Order of two Bloch levels at A in a tetragonal lattice with space group P4/mmm

A particle in the infinite continuum has H = −∇² + V, with

V = −0.3 C₁ − 0.6 C₂
C₁ = cos x + cos y
C₂ = cos x cos y cos z

The coordinates are the phases bᵢ·r of the cell's reciprocal basis, so ∇² = ∂x² + ∂y² + 0.75∂z², with energies in units of ħ²b₁²/2m. Reciprocal vectors G = (h, j, l) have integer entries, and |G|² = h² + j² + 0.75l².

At Bloch vector k = (1/2, 1/2, 1/2), sector A is even under (x, y, z) → (−x, y, z) and (y, x, z), and odd under (x, y, −z). Sector B is even under (−x, y, z) and (x, −y, −z), and odd under (x, −y, z). Bound their lowest levels, E_A and E_B, and Δ = E_B − E_A.

Bounds are rounded outwards (lower ones down, upper ones up). Percentages, and bounds on Δ for this V, come from the printed numbers.

Term by term, V ≥ v = −(0.3×2 + 0.6×1) = −1.2.

Sector A has symmetrized waves of kinetic energy 0.6875, 2.1875, 2.6875, …, of which ten are needed.

function | kinetic energy t | mean square
f₁ = cos(x/2) cos(y/2) sin(z/2) | 0.6875 | 1/8
f₂ = cos(x/2) cos(y/2) sin(3z/2) | 2.1875 | 1/8
f₃ = cos(3x/2) cos(y/2) sin(z/2) + cos(x/2) cos(3y/2) sin(z/2) | 2.6875 | 1/4
f₄ = cos(3x/2) cos(y/2) sin(3z/2) + cos(x/2) cos(3y/2) sin(3z/2) | 4.1875 | 1/4
f₅ = cos(3x/2) cos(3y/2) sin(z/2) | 4.6875 | 1/8
f₆ = cos(3x/2) cos(3y/2) sin(3z/2) | 6.1875 | 1/8
f₇ = cos(5x/2) cos(y/2) sin(z/2) + cos(x/2) cos(5y/2) sin(z/2) | 6.6875 | 1/4
f₈ = cos(5x/2) cos(y/2) sin(3z/2) + cos(x/2) cos(5y/2) sin(3z/2) | 8.1875 | 1/4
f₉ = cos(5x/2) cos(3y/2) sin(z/2) + cos(3x/2) cos(5y/2) sin(z/2) | 8.6875 | 1/4
f₁₀ = cos(5x/2) cos(3y/2) sin(3z/2) + cos(3x/2) cos(5y/2) sin(3z/2) | 10.1875 | 1/4

C₁f₁ = f₁ + (1/2) f₃
C₂f₁ = −(1/8) f₁ + (1/8) f₂ − (1/8) f₃ + (1/8) f₄ − (1/8) f₅ + (1/8) f₆
Vf₁ = −0.225 f₁ − 0.075 f₂ − 0.075 f₃ − 0.075 f₄ + 0.075 f₅ − 0.075 f₆
C₁f₃ = f₁ + (1/2) f₃ + f₅ + (1/2) f₇
C₂f₃ = −(1/4) f₁ + (1/4) f₂ − (1/8) f₃ + (1/8) f₄ − (1/8) f₇ + (1/8) f₈ − (1/8) f₉ + (1/8) f₁₀
Vf₃ = −0.15 f₁ − 0.15 f₂ − 0.075 f₃ − 0.075 f₄ − 0.3 f₅ − 0.075 f₇ − 0.075 f₈ + 0.075 f₉ − 0.075 f₁₀

So f₁ has energy θ = 0.6875 − 0.225 = 0.4625, and squared couplings (after normalization) w₂ = 0.075² = 0.005625, w₃ = 0.075²×2 = 0.01125, w₄ = 0.075²×2 = 0.01125, w₅ = 0.075² = 0.005625 and w₆ = 0.075² = 0.005625. Orthogonal to f₁ and f₃, H ≥ t + v ≥ 2.1875 − 1.2 = 0.9875. So E = 0.4381 is a lower bound if the Schur complement of H − E on f₁ and f₃ is nonnegative. Each other function lowers that by at most the product of its couplings over t + v − E, which leaves 1/8 × [[a, b], [b, c]], with
a = 0.0244 − 0.005625/0.5494 − 0.01125/2.5494 − 0.005625/3.0494 − 0.005625/4.5494 ≥ 0.00666
c = 4.3488 − 0.0225/0.5494 − 0.01125/2.5494 − 0.09/3.0494 − 0.01125/5.0494 − 0.01125/6.5494 − 0.01125/7.0494 − 0.01125/8.5494 ≥ 4.26706
|b| = |−0.15 − 0.01125/0.5494 − 0.01125/2.5494 + 0.0225/3.0494| ≤ 0.16752
As a > 0 and ac ≥ b², E_A ≥ 0.4381. From above, f₁ + u f₃ has energy (0.4625 − 0.3 u + 5.225 u²)/(1 + 2 u²), and u = 0.035 gives E_A ≤ 0.4573.

Sector B starts at t = 0.6875, 2.1875, 2.6875, …, of which twelve are needed.

function | t | mean square
g₁ = cos(x/2) sin(y/2) sin(z/2) | 0.6875 | 1/8
g₂ = cos(x/2) sin(y/2) sin(3z/2) | 2.1875 | 1/8
g₃ = cos(3x/2) sin(y/2) sin(z/2) | 2.6875 | 1/8
g₄ = cos(x/2) sin(3y/2) sin(z/2) | 2.6875 | 1/8
g₅ = cos(3x/2) sin(y/2) sin(3z/2) | 4.1875 | 1/8
g₆ = cos(x/2) sin(3y/2) sin(3z/2) | 4.1875 | 1/8
g₇ = cos(3x/2) sin(3y/2) sin(z/2) | 4.6875 | 1/8
g₈ = cos(3x/2) sin(3y/2) sin(3z/2) | 6.1875 | 1/8
g₉ = cos(5x/2) sin(y/2) sin(z/2) | 6.6875 | 1/8
g₁₀ = cos(5x/2) sin(y/2) sin(3z/2) | 8.1875 | 1/8
g₁₁ = cos(5x/2) sin(3y/2) sin(z/2) | 8.6875 | 1/8
g₁₂ = cos(5x/2) sin(3y/2) sin(3z/2) | 10.1875 | 1/8

C₁g₁ = (1/2) g₃ + (1/2) g₄
C₂g₁ = (1/8) g₁ − (1/8) g₂ + (1/8) g₃ − (1/8) g₄ − (1/8) g₅ + (1/8) g₆ − (1/8) g₇ + (1/8) g₈
Vg₁ = −0.075 g₁ + 0.075 g₂ − 0.225 g₃ − 0.075 g₄ + 0.075 g₅ − 0.075 g₆ + 0.075 g₇ − 0.075 g₈
C₁g₃ = (1/2) g₁ − (1/2) g₃ + (1/2) g₇ + (1/2) g₉
C₂g₃ = (1/8) g₁ − (1/8) g₂ − (1/8) g₄ + (1/8) g₆ + (1/8) g₉ − (1/8) g₁₀ − (1/8) g₁₁ + (1/8) g₁₂
Vg₃ = −0.225 g₁ + 0.075 g₂ + 0.15 g₃ + 0.075 g₄ − 0.075 g₆ − 0.15 g₇ − 0.225 g₉ + 0.075 g₁₀ + 0.075 g₁₁ − 0.075 g₁₂

Here θ = 0.6875 − 0.075 = 0.6125, and w₂ = 0.075² = 0.005625, w₃ = 0.225² = 0.050625, w₄ = 0.075² = 0.005625, w₅ = 0.075² = 0.005625, w₆ = 0.075² = 0.005625, w₇ = 0.075² = 0.005625 and w₈ = 0.075² = 0.005625. Keeping g₁ and g₃, with E = 0.5615 below 2.1875 − 1.2:
a = 0.051 − 0.005625/0.426 − 0.005625/0.926 − 0.01125/2.426 − 0.005625/2.926 − 0.005625/4.426 ≥ 0.02389
c = 2.276 − 0.005625/0.426 − 0.005625/0.926 − 0.005625/2.426 − 0.0225/2.926 − 0.050625/4.926 − 0.005625/6.426 − 0.005625/6.926 − 0.005625/8.426 ≥ 2.23408
|b| = |−0.225 − 0.005625/0.426 + 0.005625/0.926 − 0.005625/2.426 + 0.01125/2.926| ≤ 0.23061
As a > 0 and ac ≥ b², E_B ≥ 0.5615. From above, g₁ + u g₃ has energy (0.6125 − 0.45 u + 2.8375 u²)/(1 + u²), and u = 0.1 gives E_B ≤ 0.5900.

So far 0.1042 ≤ Δ ≤ 0.1519, which already puts A lower. Now let P project on a sector's n functions of least kinetic energy, listed above or not. Ritz's upper bound ignores the rest. Schur's lower bound keeps the couplings to them, but lowers V to −1.2 among them. Aronszajn's lowers W = V + 1.2 ≥ 0 to WP(PWP)⁻¹PW, and also bounds the second level, which Temple's inequality needs.

sector | n | Ritz (upper) | Schur | Aronszajn | Temple | (upper − best lower)/splitting | time
A | 1 | 0.463 | 0.434 | 0.434 | 0.389 | 22% | 5 ms
A | 3 | 0.4528 | 0.4445 | 0.4446 | 0.4353 | 6.2% | 5 ms
A | 7 | 0.446625 | 0.446567 | 0.446568 | 0.446370 | 0.043% | 5 ms
A | 16 | 0.4465760 | 0.4465746 | 0.4465746 | 0.4465654 | 0.0011% | 5 ms
B | 1 | 0.613 | 0.533 | 0.538 | 0.395 | 57% | 5 ms
B | 4 | 0.5838 | 0.5762 | 0.5762 | 0.5695 | 5.8% | 5 ms
B | 9 | 0.57859 | 0.57836 | 0.57837 | 0.57781 | 0.17% | 5 ms
B | 21 | 0.5784135 | 0.5784107 | 0.5784108 | 0.5783959 | 0.0020% | 6 ms

Hence 0.1318348 ≤ Δ ≤ 0.1318389, and A is lower. Among all the levels at this k (uncertified), E_A is band 2 and E_B is shared by bands 3 and 4.

First-order perturbation theory gives Δ = 0.15. Second order gives 0.4625 − 0.005625/1.5 − 0.01125/2 − 0.01125/3.5 − 0.005625/4 − 0.005625/5.5 ≈ 0.44748 for A, which is provably too high, by about 0.69% of |Δ|. For B it gives 0.6125 − 0.005625/1.5 − 0.05625/2 − 0.01125/3.5 − 0.005625/4 − 0.005625/5.5 ≈ 0.57498, which is provably too low, by about 2.6% of |Δ|.

By Hellmann–Feynman, ⟨C⟩ is a level's slope in that term's amplitude. The means in the converged states are uncertified, and the last column is proved.

term | mean in f₁ | in state A | in g₁ | in state B | Δ without the term
C₁ | 1 | 1.07 | 0 | 0.12 | [−0.152, −0.151]
C₂ | −1/8 | −0.11 | 1/8 | 0.17 | [0.298, 0.299]

Removing C₁ reverses the order.